Thermal correlation of the spin-½ XY antiferromagnet on the star (3.12.12) lattice at T = 6

The infinite star (3.12.12) lattice has sites A to F in each cell (x,y). The bonds are A–B, A–C, A–F(0,−1), B–C, B–E(−1,0), C–D, D–E, D–F, E–F and their translates, where a bare letter means cell 0. Each site has Pauli matrices X, Y, Z, and H is the sum of XᵢXⱼ + YᵢYⱼ over bonds. Bound ⟨X₁X₂⟩, where spin 1 is on A and spin 2 is on B, in any equilibrium state at temperature T = 6 that has all of H's symmetries.

Bounds are rounded outwards (lower ones down, upper ones up), unless marked "about". Gaps come from the printed numbers.

In equilibrium no local operator a can lower the free energy, which gives the energy–entropy balance ⟨a†[H,a]⟩/T ≥ ⟨a†a⟩ ln(⟨a†a⟩/⟨aa†⟩). The right side is convex, and so at least its tangent (1 + t)⟨a†a⟩ − c⟨aa†⟩ whenever c ≥ eᵗ.

Number the nearby sites 3 = C, 4 = F(0,−1), 5 = E(−1,0). Then [H, X₁] = −2iZ₁Y₂ − 2iZ₁Y₃ − 2iZ₁Y₄ and [H, Z₁] = −2iY₁X₂ + 2iX₁Y₂ − 2iY₁X₃ + 2iX₁Y₃ − 2iY₁X₄ + 2iX₁Y₄, and so on. Symmetry, with complex conjugation, reduces the averages needed below to m₁ = ⟨X₁X₂⟩, m₂ = ⟨Z₁Z₂⟩, m₃ = ⟨X₁X₄⟩ and m₄ = ⟨X₂X₄⟩. Each inequality is scaled to whole numbers.

For a lower bound:
The positive operator (1 + X₂X₃)(1 + X₁X₃) gives 1 + 3m₁ ≥ 0.
So m₁ ≥ −1/3.

For an upper bound:
a = Z₂ + iX₁Y₂ − iY₁X₂ − Z₁ has ⟨a†a⟩ = 4 + 8m₁ − 4m₂, ⟨aa†⟩ = 4 − 8m₁ − 4m₂ and ⟨a†[H,a]⟩ = −16 − 64m₁ + 16m₂ − 16m₃ − 16m₄, and with t = 0, c = 1 gives −1 − 10m₁ + m₂ − m₃ − m₄ ≥ 0.
a = X₂ − X₁ + iY₁Z₂ − iZ₁Y₂ has ⟨a†a⟩ = 4 + 4m₂, ⟨aa†⟩ = 4 − 8m₁ − 4m₂ and ⟨a†[H,a]⟩ = −8 − 16m₁ − 8m₂ − 16m₃, and with t = 1/4, c = 9/7 gives −25 − 272m₁ − 241m₂ − 56m₃ ≥ 0.
The positive operator (1 + X₂X₄)(1 + X₁X₄) gives 1 + m₁ + m₃ + m₄ ≥ 0.
Added with weights 217, 1, 217, these make −25 − 2225m₁ − 24m₂ − 56m₃ ≥ 0. As no m exceeds 1 in size, m₁ ≤ 11/445, about 0.025.

Imposing this for every a on k connected sites, at 12 equally spaced t up to ±1.1, with stationarity and positive density matrices on k + 1 sites, is a semidefinite program. Gaps are relative to the size of a 14-site cluster's uncertified −0.13.
k | shapes of k sites | unknown averages | m₁ ≥ | m₁ ≤ | gap | time
1 | 1 | 4 | −1.000 | 0.504 | 1157% | 0.1 s
2 | 2 | 6 | −0.227 | −0.083 | 111% | 0.2 s
3 | 2 | 47 | −0.168 | −0.096 | 55% | 1 s

At k = 3, the range is [−0.334, 0.667] without the balance inequalities, [−0.295, −0.095] with only the negative t, [−0.168, −0.082] with only the positive t, and [−0.173, −0.094] with four t up to ±0.9. Leaving out stationarity changes neither end by as much as 0.001. At other temperatures, with the t spaced to suit, it is [−0.043, −0.036] at T = 24, [−0.085, −0.064] at T = 12, [−0.284, −0.117] at T = 3 and [−0.332, −0.110] at T = 3/2.